The transverse-field Ising model on a ring of 9 with one edge capped, at Γ = 1

With Pauli matrices on 10 sites, H = C − Γ Σ Xᵢ and C = Σ J ZᵢZⱼ over 11 bonds:
J = 1 on 1–2, 1–9, 1–10, 2–3, 2–10, 3–4, 4–5, 5–6, 6–7, 7–8, 8–9
Bound the lowest energy E₀.

Bounds are rounded outwards (lower ones down, upper ones up), and the values g(b) are rounded down before they are summed. Errors come from the printed bounds.

C is least, −9, in 2 configurations, such as {1,2,4,6,8} down, which frustrates 1–2. So −9 − 10×1 = −19 ≤ E₀ ≤ −10, the energy with every X = 1. Give each site half of its bonds' energy, of size at most ½Σ|J|. Xᵢ anticommutes with that, so E₀ ≥ −8×√(1² + 1²) − 2×√(1² + 1.5²) ≥ −14.920.

No off-diagonal element is positive, so E₀ ≥ min Hψ/ψ over configurations, for any ψ > 0 (Barta). Take ψ = r^(C/2) with r = 0.675. If flipping site i raises C by 2bᵢ, then Hψ/ψ = Σ g(bᵢ) with g(b) = −b/2 − 0.675ᵇ, which is at least −1.808 at b = 3, −1.456 at 2, −1.175 at 1, −1 at 0, −0.982 at −1, −1.195 at −2, −1.752 at −3. The worst configuration at each value of C:
C | configurations | down spins of the worst | Hψ/ψ
−9 | 2 | {1,2,4,6,8} | 8g(2) + 2g(1) ≥ −13.998
−7 | 32 | {1,4,6,8} | g(3) + 6g(2) + 2g(0) + g(−1) ≥ −13.526
−5 | 58 | {3,5,7,9} | 7g(2) + 2g(−1) + g(−2) ≥ −13.351
−3 | 224 | {2,4,6} | g(3) + 4g(2) + 2g(0) + g(−1) + 2g(−2) ≥ −13.004
−1 | 196 | {4,6,8} | 5g(2) + 2g(0) + g(−2) + 2g(−3) ≥ −13.979
1 | 224 | {2,4} | g(3) + 2g(2) + 2g(0) + g(−1) + 4g(−2) ≥ −12.482
3 | 196 | {4,6} | 3g(2) + 2g(0) + 3g(−2) + 2g(−3) ≥ −13.457
5 | 32 | {1} | g(3) + 2g(0) + g(−1) + 6g(−2) ≥ −11.96
7 | 58 | {4} | g(2) + 2g(0) + 5g(−2) + 2g(−3) ≥ −12.935
11 | 2 | {} | 8g(−2) + 2g(−3) ≥ −13.064
So Barta's bound is E₀ ≥ −13.998.

The eigenvector certifies −12.58337 ≤ E₀ ≤ −12.58336. It has mean X ≈ 0.75, and weight ≈ 0.12 on the 2 minima of C. Optimized Barta and Rayleigh bounds, with sizes counted after symmetry, and errors from that upper end relative to the 2.58336 that it gains below −10:
  log ψ ∝ C (1 parameter): −13.990 (54%) and −12.446 (5.3%)
  a weight per bond (6 parameters): −13.520 (36%) and −12.465 (4.6%)
  + ZᵢZⱼ at distance 2 (12 parameters, 0.1 s): −12.892 (12%) and −12.563 (0.79%)
  + all ZᵢZⱼ (25 parameters): −12.752 (6.5%) and −12.5797 (0.14%)
  + any function of each bᵢ (26 parameters, 0.1 s): −12.722 (5.4%) and −12.5801 (0.13%)
Minimizing ⟨H⟩ subject only to ⟨O†O⟩ ≥ 0 needs no enumeration. It gives −12.908 (13%; 81 moments) with O spanned by 1 and single Paulis, −12.908 (13%; 148 moments) with bond ZZ too and −12.621 (1.5%; 792 moments, 0.6 s) with all bond strings.

The two simple lower bounds at other fields, each retuned, with wC shared out among the sites and the rest bounded by C's minimum:
Γ | w | anticommutation ≥ | r | Barta ≥ | E₀ ≤
0.25 | 0.3 | −10.46 | 0.43 | −9.59 | −9.18
3 | 1 | −32.01 | 0.855 | −31.68 | −30.88
10 | 1 | −100.63 | 0.9519 | −100.53 | −100.27